Casimir bounds for Ni₈Cr₄ as a ring of 4 linked triangles

Sites 1, 2, 3, 4, 7, 8, 9, 10 are Ni²⁺ (s = 1); sites 5, 6, 11, 12 are Cr³⁺ (s = 3/2). H = Σ J Sᵢ·Sⱼ over 16 bonds (model values, cm⁻¹):
J = 20 on 1–3, 1–12, 6–7, 7–9
J = 8 on 1–2, 2–3, 4–5, 4–6, 5–6, 7–8, 8–9, 10–11, 10–12, 11–12
J = 4 on 3–4, 9–10
Bound E₀, the lowest of its 1,679,616 energies, by splitting H into solvable pieces.

Bounds are rounded outwards (lower ones down, upper ones up). Gaps, the slack and its shares come from the printed numbers.

If H is a sum of pieces, E₀ is at least the sum of their lowest eigenvalues. S(A) sums the spins on the sites A, so S(A)² = Σ s(s+1) + 2Σ Sᵢ·Sⱼ. Two such spins of sizes a and b, coupled to c (written a ⊗ b → c), have S(A)·S(B) = [c(c+1) − a(a+1) − b(b+1)]/2. Images are under (1 7)(2 8)(3 9)(4 10)(5 11)(6 12).

Minimizing each bond, E₀ ≥ −4×8×1×(1 + 1) − 2×20×1×(1 + 1) − 2×20×1×(3/2 + 1) − 2×4×1×(1 + 1) − 4×8×1×(3/2 + 1) − 2×8×(3/2)×(3/2 + 1) = −400. That would need S₁·S(2,3,12) = −2×2 − 2.5 = −6.5, below its minimum −4.5.

A star is a site with some of its neighbours. A linear program shares the couplings among stars:
  8 S₁·S(2,3,12) ≥ −8×1×(7/2 + 1) = −36; likewise S₇·S(6,8,9)
  4 S₄·S(3,5,6) ≥ −4×1×(4 + 1) = −20; likewise S₁₀·S(9,11,12)
  4 S₁·S(3,12) ≥ −4×1×(5/2 + 1) = −14; likewise S₇·S(6,9)
  8 S₃·S(1,2) ≥ −8×1×(2 + 1) = −24; likewise S₉·S(7,8)
  4 S₄·S(5,6) ≥ −4×1×(3 + 1) = −16; likewise S₁₀·S(11,12)
  8 S₆·S(5,7) ≥ −8×(3/2)×(5/2 + 1) = −42; likewise S₁₂·S(1,11)
Pairs in several pieces get their full J: 2×8 + 4 = 20 on 1–3, 1–12; 2×4 = 8 on 4–5, 4–6 (and pairs equivalent by symmetry). So E₀ ≥ −2×36 − 2×20 − 2×14 − 2×24 − 2×16 − 2×42 = −304. No weights do better: ⟨Sᵢ·Sⱼ⟩ = −1 on 1–2, 1–3, 3–4, 7–8, 7–9, 9–10; −2.5 on 1–12, 4–5, 6–7, 10–11; −2 on 2–3, 8–9; −1.5 on 4–6, 10–12; −2.75 on 5–6, 11–12 obeys all such inequalities at this energy. But it makes S(4,5,6)² = 9.5 + 2×(−2.5 − 1.5 − 2.75) = −4, below its minimum 0.

Adding triangles:
  4 S₁·S(2,12) ≥ −4×1×(5/2 + 1) = −14; likewise S₇·S(6,8)
  16 S₁·S(3,12) ≥ −16×1×(5/2 + 1) = −56; likewise S₇·S(6,9)
  2 S(1,2,3)² ≥ 0; likewise S(7,8,9)²
  4 S₃·S(2,4) ≥ −4×1×(2 + 1) = −12; likewise S₉·S(8,10)
  4 S(4,5,6)² ≥ 0; likewise S(10,11,12)²
Pairs in several pieces get their full J: 2×4 = 8 on 1–2, 2–3; 16 + 4 = 20 on 1–3, 1–12 (and pairs equivalent by symmetry). Subtract the squares' s(s+1) terms, 20×2 + 16×3.75 = 100. So E₀ ≥ −2×14 − 2×56 − 2×12 − 100 = −264.

S(A)², S(B)² and S(A)·S(B) commute, so mixed pieces are solvable too, bonded or not:
  (93/10) S₁·S(2,3,12) + (53/40) S(2,3,12)² is least at 1 ⊗ 7/2 → 5/2: (93/10)×(−9/2) + (53/40)×(63/4) = −3357/160 [2 images]
  −(41/20) S(1,12)·S(2,3) + (31/40) S(1,12)² + (27/40) S(2,3)² is least at 5/2 ⊗ 2 → 9/2: −(41/20)×5 + (31/40)×(35/4) + (27/40)×6 = 93/160 [2 images]
  4 S₃·S(1,2,4) + (27/40) S(1,2,4)² is least at 1 ⊗ 2 → 1: 4×(−3) + (27/40)×6 = −159/20 [2 images]
  (35/4) S₁·S(3,12) − (3/10) S(3,12)² is least at 1 ⊗ 5/2 → 3/2: (35/4)×(−7/2) − (3/10)×(35/4) = −133/4 [2 images]
  −(3/5) S₂·S(1,12) + (1/5) S(1,12)² is least at 1 ⊗ 3/2 → 5/2: −(3/5)×(3/2) + (1/5)×(15/4) = −3/20 [2 images]
  4 S(4,5,6)² ≥ 0; likewise S(10,11,12)²
  −(27/20) S₁·S₄ ≥ −(27/20)×1×1 = −27/20; likewise S₇·S₁₀
  −(27/20) S₂·S₄ ≥ −(27/20)×1×1 = −27/20; likewise S₈·S₁₀
Pairs in several pieces get their full J: 93/10 + 27/20 − 3/5 − 41/20 = 8 on 1–2; 93/10 + 35/4 + 4 − 41/20 = 20 on 1–3; 27/20 − 27/20 = 0 on 1–4, 2–4; 93/10 + 35/4 + 31/20 + 2/5 = 20 on 1–12; 4 + 53/20 + 27/20 = 8 on 2–3; 53/20 − 3/5 − 41/20 = 0 on 2–12, 3–12 (and pairs equivalent by symmetry). Subtract the squares' s(s+1) terms, (107/5)×2 + 20×(15/4) = 589/5. So E₀ ≥ −2×3357/160 + 2×93/160 − 2×159/20 − 2×133/4 − 2×3/20 − 2×27/20 − 2×27/20 − 589/5 = −2467/10.

Any state's mean energy bounds E₀ from above. A collinear state with 3, 6, 9, 12 down frustrates 1–2, 4–5, 7–8, 10–11 and gives −2×30 − 2×20 − 2×18 − 2×12 − 2×8 − 2×4 + 2×8 + 2×12 = −144. In a coupled state Sᵢ acts as gᵢS(A) (projection theorem), with g = 1 at first. Joining A to B adds the energy K times the product S(A)·S(B), where K = Σ J gᵢgⱼ over the bonds between them:
  Align S(3,12) to 5/2: g = 2/5 for s = 1 and 3/5 for s = 3/2.
  Align S(6,9) to 5/2: g = 2/5 for s = 1 and 3/5 for s = 3/2.
  S₄ with S₅, 1 ⊗ 3/2 → 3/2: product (3.75 − 2 − 3.75)/2 = −1, K = 8, energy −8; g scales by (2 − 1)/3.75 = 4/15 and 11/15.
  S(6,9) with S₇, 5/2 ⊗ 1 → 3/2: product (3.75 − 8.75 − 2)/2 = −3.5, K = 20×(3/5) + 20×(2/5) = 20, energy −70; g scales by (8.75 − 3.5)/3.75 = 7/5 and −2/5.
  S₁ with S(3,12), 1 ⊗ 5/2 → 3/2: product (3.75 − 2 − 8.75)/2 = −3.5, K = 20×(2/5) + 20×(3/5) = 20, energy −70; g scales by (2 − 3.5)/3.75 = −2/5 and 7/5.
  S(4,5) with S(6,7,9), 3/2 ⊗ 3/2 → 0: product (0 − 3.75 − 3.75)/2 = −3.75, K = 8×(4/15)×(21/25) + 8×(11/15)×(21/25) = 6.72, energy −25.2.
  S(1,3,12) with S₁₁, 3/2 ⊗ 3/2 → 1: product (2 − 3.75 − 3.75)/2 = −2.75, K = 8×(21/25) = 6.72, energy −18.48; g scales by 1/2 and 1/2.
  S₂ with S₈, 1 ⊗ 1 → 0: product (0 − 2 − 2)/2 = −2, K = 0, energy 0.
  S(1,3,11,12) with S₁₀, 1 ⊗ 1 → 0: product (0 − 2 − 2)/2 = −2, K = 8×(1/2) + 8×(21/50) = 7.36, energy −14.72.
So E₀ ≤ −8 − 2×70 − 25.2 − 18.48 − 14.72 = −206.4, with S = 0.

method | certified E₀ | relative gap to −216.33
16 bonds | ≥ −400.00 | 85%
+ 36 stars | ≥ −304.00 | 41%
+ 4 triangles | ≥ −264.00 | 22%
16 pieces as above | ≥ −246.70 | 14%
best mixed pieces found on pairs, ≤ 6 connected sites, stars or bicliques (0.2 s) | ≥ −243.05 | 12%
SDP, ⟨O†O⟩ ≥ 0 for O linear in the spins (36 moments, <0.1 s) | ≥ −287.95 | 33%
SDP, O quadratic (1167 moments, 1 s) | ≥ −222.11 | 2.7%
collinear | ≤ −144.00 | 33%
coupled | ≤ −206.40 | 4.6%
matrix-product state (80 multiplets kept, S = 0, 0.9 s) | ≤ −216.33 | 0

Uncertified ⟨Sᵢ·Sⱼ⟩, averaged over images, in the matrix-product state (coupled state in brackets): 0.29 (0.00) on 1–2, −1.26 (−1.40) on 1–3, −2.10 (−2.10) on 1–12, −1.00 (0.00) on 2–3, −0.97 (0.00) on 3–4, −1.48 (−1.00) on 4–5, −0.01 (−0.84) on 4–6, −2.44 (−2.31) on 5–6. The last split's slack, −216.33 + 246.7 = 30.37, divides among its pieces by how far their means in that state (from unrounded correlations) exceed their minima:
piece | mean | minimum | share with images
4 S(4,5,6)² | 6.56 | 0 | 43%
−2.05 S(1,12)·S(2,3) + 0.775 S(1,12)² + 0.675 S(2,3)² | 2.9 | 93/160 | 15%
9.3 S₁·S(2,3,12) + 1.325 S(2,3,12)² | −18.8 | −3357/160 | 14%
8.75 S₁·S(3,12) − 0.3 S(3,12)² | −31.87 | −33.25 | 9%
4 S₃·S(1,2,4) + 0.675 S(1,2,4)² | −6.9 | −7.95 | 7%
−0.6 S₂·S(1,12) + 0.2 S(1,12)² | 0.41 | −0.15 | 4%
−1.35 S₁·S₄ | −0.79 | −1.35 | 4%
−1.35 S₂·S₄ | −0.80 | −1.35 | 4%